Ground-state bootstrap of a triangle of double wells

On the whole of ℝ³, with ħ = 1, H = ½(p_x² + p_y² + p_z²) + V and
  V = −0.5(x² + y² + z²) + (x⁴ + y⁴ + z⁴) + 3[(x − y)² + (x − z)²] + 0.5(y − z)².
Bound the ground energy E₀ on both sides.

Bounds, including derived ones, are rounded outwards (lower ones down, upper ones up). Widths and growth factors come from the printed numbers, and keep two significant digits.

Expanded, V = x⁴ + y⁴ + z⁴ + 5.5x² − 6xy − 6xz + 3y² − yz + 3z². The ground state is invariant under (x, y, z) → (−x, −y, −z) and (y, z) → (z, y). The partial derivatives of V are
  V_x = 4x³ + 11x − 6y − 6z
  V_y = 4y³ − 6x + 6y − z
  V_z = 4z³ − 6x − y + 6z
Stationarity, ⟨[H, O]⟩ = 0, gives
  O = xp_x: ⟨p_x²⟩ = 4⟨x⁴⟩ + 11⟨x²⟩ − 6⟨xy⟩ − 6⟨xz⟩
  O = yp_y: ⟨p_y²⟩ = 4⟨y⁴⟩ − 6⟨xy⟩ + 6⟨y²⟩ − ⟨yz⟩
  O = xp_y − yp_x: −4⟨x³y⟩ + 4⟨xy³⟩ − 6⟨x²⟩ − 5⟨xy⟩ − ⟨xz⟩ + 6⟨y²⟩ + 6⟨yz⟩ = 0
  O = xp_z − zp_x: −4⟨x³z⟩ + 4⟨xz³⟩ − 6⟨x²⟩ − ⟨xy⟩ − 5⟨xz⟩ + 6⟨yz⟩ + 6⟨z²⟩ = 0
So E₀ = ⟨ε⟩, with ε = 3x⁴ + 3y⁴ + 3z⁴ + 11x² − 12xy − 12xz + 6y² − 2yz + 6z².

Every state has ⟨O†O⟩ ≥ 0, and the ground state also has ⟨O†[H, O]⟩ ≥ 0, as O cannot lower its energy. For O = ∂_x + W, with a polynomial W, these are ⟨P⟩ ≥ 0 and ⟨N⟩ ≥ 0, where
  P = xV_x + W² − W_x, N = ½V_xx − 2WV_x + 0.5|∇W|², and likewise in the other variables.

From below:
  O = ∂_x + 3.1x − 1.2y − 1.2z: P₁ = 4x⁴ + 20.61x² − 13.44xy − 13.44xz + 1.44y² + 2.88yz + 1.44z² − 3.1
  O = ∂_y − 1.2x + 2.4y − 0.5z: P₂ = 4y⁴ + 1.44x² − 11.76xy + 1.2xz + 11.76y² − 3.4yz + 0.25z² − 2.4
  O = ∂_z − 1.2x − 0.5y + 2.4z: P₃ = 4z⁴ + 1.44x² + 1.2xy − 11.76xz + 0.25y² − 3.4yz + 11.76z² − 2.4
  ε − 0.5P₁ − 0.5P₂ − 0.5P₃ = x⁴ + y⁴ + z⁴ − 0.745x² − 0.725y² − 0.04yz − 0.725z² + 3.95
This equals 3.52 + vᵀGv, where the positive pivots of G's Gaussian elimination show that it is a sum of squares:
  v = (z², yz, y², x², 1), G = [1, 0, −0.03, 0, −0.3625; 0, 0.06, 0, 0, −0.02; −0.03, 0, 1, 0, −0.3625; 0, 0, 0, 1, −0.3725; −0.3625, −0.02, −0.3625, −0.3725, 0.43], pivots ≈ 1.0, 0.060, 1.0, 1.0, 0.014
Hence E₀ ≥ 3.52.

From above:
  O = ∂_x + 4.2x − 0.2y − 0.2z: N₄ = −33.6x⁴ + 1.6x³y + 1.6x³z − 86.4x² + 54.8xy + 54.8xz − 2.4y² − 4.8yz − 2.4z² + 14.36
  O = ∂_y − 0.2x + 3.6y: N₅ = 1.6xy³ − 28.8y⁴ − 2.4x² + 45.6xy − 0.4xz − 37.2y² + 7.2yz + 9.5
  O = ∂_z − 0.2x + 3.6z: N₆ = 1.6xz³ − 28.8z⁴ − 2.4x² − 0.4xy + 45.6xz + 7.2yz − 37.2z² + 9.5
  −ε − 0.12N₄ − 0.14N₅ − 0.14N₆ = 1.032x⁴ − 0.192x³y − 0.192x³z − 0.224xy³ − 0.224xz³ + 1.032y⁴ + 1.032z⁴ + 0.04x² − 0.904xy − 0.904xz − 0.504y² + 0.56yz − 0.504z² − 4.3832
This equals −4.96 + vᵀGv:
  v = (z², yz, y², xz, xy, x², 1), G = [1.032, 0, −0.27, −0.112, 0.39, −0.43, −0.252; 0, 0.54, 0, −0.39, −0.39, −0.23, 0.28; −0.27, 0, 1.032, 0.39, −0.112, −0.43, −0.252; −0.112, −0.39, 0.39, 0.86, 0.23, −0.096, −0.452; 0.39, −0.39, −0.112, 0.23, 0.86, −0.096, −0.452; −0.43, −0.23, −0.43, −0.096, −0.096, 1.032, 0.02; −0.252, 0.28, −0.252, −0.452, −0.452, 0.02, 0.5768], pivots ≈ 1.0, 0.54, 0.96, 0.43, 0.43, 0.40, 0.022
Hence E₀ ≤ 4.96.

Give weight 1 to x, y and z and weight 2 to each momentum. Both conditions, for all O up to a total weight, and stationarity, for products of two such O, form a semidefinite program in the moments. Its least and greatest ⟨H⟩ bound E₀, and its duals are checked exactly. The width between the bounds is relative to the zero-point energy, E₀ − min V ≈ 4.14.

constraints | free moments | lower | upper | width | seconds
⟨V⟩ with position moments only | 13 | −0.1876 | none | — | 0.03
weight 2, without ⟨O†[H, O]⟩ ≥ 0 | 12 | 3.54 | none | — | 0.03
weight 2 (13 operators) | 12 | 3.54 | 4.58 | 0.25 | 0.04
weight 3 (32 operators) | 32 | 3.9537 | 3.988 | 0.0083 | 0.1
weight 4 (71 operators) | 65 | 3.955970 | 3.95619 | 5.3×10⁻⁵ | 0.7
weight 5 (140 operators) | 129 | 3.95598686 | 3.95598732 | 1.1×10⁻⁷ | 7

Trial states give E₀ ≤ 4.38 (Hartree product) and E₀ ≤ 3.95598689 (24 oscillator states a variable). The bootstrap's upper bound passes the first at weight 3.

With constraints left out at weight 4, each bound's distance from the opposite end of the best interval, [3.95598686, 3.95598689], grows by the factor in brackets:

restriction | lower | upper
momenta appear in no product | 3.9495 (×380) | 4.25 (×1400)
no product of two momenta | 3.955893 (×5.6) | 3.95640 (×2.0)
no O above weight 2 mixes three variables | 3.955965 (×1.3) | 3.95625 (×1.3)
⟨O†O⟩ only without momenta | 3.862 (×5600) | 3.969 (×64)
no O of weight 4 acts on y or z | 3.9542 (×110) | 3.981 (×120)

The same constraints bound other means. The further columns are uncertified.

mean of | certified at weight 4 | a loose optimum at weight 2, without ⟨O†[H, O]⟩ ≥ 0 | Hartree product state
x² | [0.21432, 0.21452] | 0.34 | 0.14
y² | [0.23596, 0.23614] | 0.36 | 0.18
xy | [0.09991, 0.10011] | 0.22 | 0 within 10⁻⁴
yz | [0.07468, 0.07489] | 0.19 | 0 within 10⁻⁴
x⁴ | [0.12874, 0.12884] | 0.11 | 0.058
p_x² | [1.67365, 1.67375] | 1.53 | 1.78

The covariance of x and y is in [0.09991, 0.10011], so they are correlated. O = x + 0.92y + 0.92z − 0.04x³ − 0.04x²y − 0.04x²z − 0.12xy² − 0.12xz² has zero mean, ⟨O[H, O]⟩ ≤ 1.2028 and ⟨O²⟩ ≥ 0.9959, so E₁ − E₀ ≤ 1.208 (diagonalization gives 1.203). The harmonic approximation min V + ½Σω, with min V ≈ −0.188 and ω ≈ 1.41, 3.16, 4.47, gives 4.332, which is provably too high.